Building the Kantorovich potential of three electrons on 6 sites of a kagome lattice

A finite lattice model has three electrons, at most one per site. Along two unit vectors at 60°, the sites are A (0,0), B (1,0), C (2,0), D (3,0), E (4,0), F (2,1):

  A B C D E
       F

The Coulomb pair energy 60/r is rounded to w = 60, 35, 30, 23, 20, 15 at squared distances r² = 1, 3, 4, 7, 9, 16. The mean occupations are ρ = A 0.1, B 0.2, C 0.4, D 0.8, E 0.9, F 0.6. A plan is a mixture of configurations (lists of occupied sites) with these means, and V is the least mean repulsion of any plan. No quantum state with these occupations has less.

The pair energies are
   B  C  D  E  F
A 60 30 20 15 23
B    60 30 20 35
C       60 30 60
D          60 60
E             35

Given any potential u on the sites, call a configuration's repulsion minus its sum of u its net energy. If c is the lowest of the 20 net energies, averaging gives V ≥ c + Σ u_i ρ_i. Start from the Fermi–Amaldi potential, 2/3 of Σ_{j≠i} w_ij ρ_j, rounded: u = A 45, B 62, C 84, D 81, E 58, F 75. The lowest is ACE, with c = 75 − 45 − 84 − 58 = −112, so V ≥ −112 + 212.5 = 100.5.

If every lowest configuration has at most k electrons in a set S, but ρ(S) > k, raising u on S by δ gains δ(ρ(S) − k), until a fuller configuration ties. Each step scans many sets for an S with a large gain. It lists the configurations that are lowest, then one that ties with them soonest and its present net energy.
1. S = DE has ρ = 1.7 but gets 1 from ACE. BDE has 2 there, at 110 − 62 − 81 − 58 = −91, so δ = 21. Now u = (45, 62, 84, 102, 79, 75), c = −133, V ≥ 115.2.
2. S = CDEF has ρ = 2.7 but gets 2 from ACE, BDE. CDE has 3 there, at 150 − 84 − 102 − 79 = −115, so δ = 18. Now u = (45, 62, 102, 120, 97, 93), c = −169, V ≥ 127.8.
3. S = DF has ρ = 1.4 but gets at most 1 from ACE, BDE, CDE. ADF has 2 there, at 103 − 45 − 120 − 93 = −155, so δ = 14. Now u = (45, 62, 102, 134, 97, 107), c = −183, V ≥ 133.4.
4. S = BCF has ρ = 1.2 but gets 1 from ADF, BDE, CDE, DEF. CEF has 2 there, at 125 − 102 − 97 − 107 = −181, so δ = 2. Now u = (45, 64, 104, 134, 97, 109), c = −185, V ≥ 133.8.

The lowest configurations can now be mixed into ρ, and such a plan attains the bound:
probability | configuration | repulsion | sum of u
0.3 | DEF | 60 + 60 + 35 = 155 | 340
0.2 | BDE | 30 + 20 + 60 = 110 | 295
0.2 | CDE | 60 + 30 + 60 = 150 | 335
0.2 | CEF | 30 + 60 + 35 = 125 | 310
0.1 | ADF | 20 + 23 + 60 = 103 | 288
Hence V = 0.3·155 + 0.2·110 + 0.2·150 + 0.2·125 + 0.1·103 = 133.8, which is 25.63 below the mean field, Σ_{i<j} w_ij ρ_i ρ_j = 159.43. Relative to that 25.63, the gap was 130% initially, 73% after step 1, 23% after step 2 and 1.6% after step 3.